Seven strictly correlated electrons in a harmonic wire

On a continuous line, ρ is the density of oscillator levels of unit length, occupied by 2 in n = 0, 2 in n = 1, 2 in n = 2 and 1 in n = 3. Pairs at distance d repel with w = 1/d. V is the least mean repulsion of any plan, a joint distribution of the seven positions with density ρ.

Bounds on the repulsion are rounded outwards (lower ones down, upper ones up). Gaps come from the printed numbers.

Let N(x) be the mean number to the left of x. For falling, convex w, Seidl's plan is optimal (Colombo, De Pascale and Di Marino): draw t uniformly from (0, 1), and put the electrons where N(x) = t, t + 1, t + 2, t + 3, t + 4, t + 5 and t + 6. It keeps the count in every interval as steady as whole numbers allow. Here the electrons' territories meet at x = −1.58, −0.91, −0.30, 0.30, 0.91 and 1.58.

To bound its energy, cut t into K equal slices. Since w is convex, a pair's mean repulsion in a slice is at least w at its mean distance (Jensen), and at most the chord of w there, drawn across all distances that the positions' ranges allow (w at the least, if they are unbounded). For K = 5, with the chords from unrounded positions:
t | ranges of the positions | mean positions | repulsion ≥ | ≤
0 to 0.2 | −∞ to −2.32, −1.58 to −1.44, −0.91 to −0.78, −0.30 to −0.18, 0.30 to 0.41, 0.91 to 1.04, 1.58 to 1.72 | −2.599, −1.508, −0.847, −0.236, 0.355, 0.977, 1.646 | 16.66 | 17.79
0.2 to 0.4 | −2.32 to −2.06, −1.44 to −1.31, −0.78 to −0.66, −0.18 to −0.06, 0.41 to 0.53, 1.04 to 1.18, 1.72 to 1.87 | −2.177, −1.374, −0.720, −0.118, 0.475, 1.109, 1.793 | 17.20 | 17.68
0.4 to 0.6 | −2.06 to −1.87, −1.31 to −1.18, −0.66 to −0.53, −0.06 to 0.06, 0.53 to 0.66, 1.18 to 1.31, 1.87 to 2.06 | −1.962, −1.241, −0.596, 0.000, 0.596, 1.241, 1.962 | 17.31 | 17.79
0.6 to 0.8 | −1.87 to −1.72, −1.18 to −1.04, −0.53 to −0.41, 0.06 to 0.18, 0.66 to 0.78, 1.31 to 1.44, 2.06 to 2.32 | −1.793, −1.109, −0.475, 0.118, 0.720, 1.374, 2.177 | 17.20 | 17.68
0.8 to 1 | −1.72 to −1.58, −1.04 to −0.91, −0.41 to −0.30, 0.18 to 0.30, 0.78 to 0.91, 1.44 to 1.58, 2.32 to ∞ | −1.646, −0.977, −0.355, 0.236, 0.847, 1.508, 2.599 | 16.66 | 17.79

Averaging over the slices, with the last upper bound standing for V in gap/V:
K | V ≥ | V ≤ | gap/V | time
1 | 16.8 | no bound | – | 0.03 s
2 | 16.9 | 22.1 | 31% | 0.05 s
5 | 17.006 | 17.746 | 4.3% | 0.1 s
20 | 17.026 | 17.087 | 0.36% | 0.4 s
100 | 17.0284 | 17.0333 | 0.029% | 2 s
500 | 17.02866 | 17.02920 | 0.0032% | 10 s

The dual certificate is the Kantorovich potential u, whose slope at x is the leftward force from the other electrons when one is at x. With u(−∞) = 0, uncertified and from unrounded positions:
x | ρ | N(x) | the others | u′ | u
−3 | 0.070 | 0.015 | −1.6, −0.9, −0.3, 0.3, 0.9, 1.6 | 1.05 | 2.33
−2.5 | 0.38 | 0.112 | −1.5, −0.8, −0.2, 0.4, 1.0, 1.7 | 1.82 | 3.02
−2 | 1.0 | 0.457 | −1.3, −0.6, 0.0, 0.6, 1.2, 1.9 | 2.97 | 4.22
−1.5 | 1.5 | 1.111 | −2.5, −0.8, −0.2, 0.4, 1.0, 1.7 | 2.47 | 5.82
−1 | 1.5 | 1.865 | −1.7, −0.4, 0.2, 0.8, 1.5, 2.4 | 1.56 | 6.72
−0.5 | 1.7 | 2.658 | −1.8, −1.1, 0.1, 0.7, 1.3, 2.1 | 0.95 | 7.31
0 | 1.7 | 3.500 | −2.0, −1.2, −0.6, 0.6, 1.2, 2.0 | 0.00 | 7.54
0.5 | 1.7 | 4.342 | −2.1, −1.3, −0.7, −0.1, 1.1, 1.8 | −0.95 | 7.31
1 | 1.5 | 5.135 | −2.4, −1.5, −0.8, −0.2, 0.4, 1.7 | −1.56 | 6.72
1.5 | 1.5 | 5.889 | −1.7, −1.0, −0.4, 0.2, 0.8, 2.5 | −2.47 | 5.82
2 | 1.0 | 6.543 | −1.9, −1.2, −0.6, 0.0, 0.6, 1.3 | −2.97 | 4.22
2.5 | 0.38 | 6.888 | −1.7, −1.0, −0.4, 0.2, 0.8, 1.5 | −1.82 | 3.02
3 | 0.070 | 6.985 | −1.6, −0.9, −0.3, 0.3, 0.9, 1.6 | −1.05 | 2.33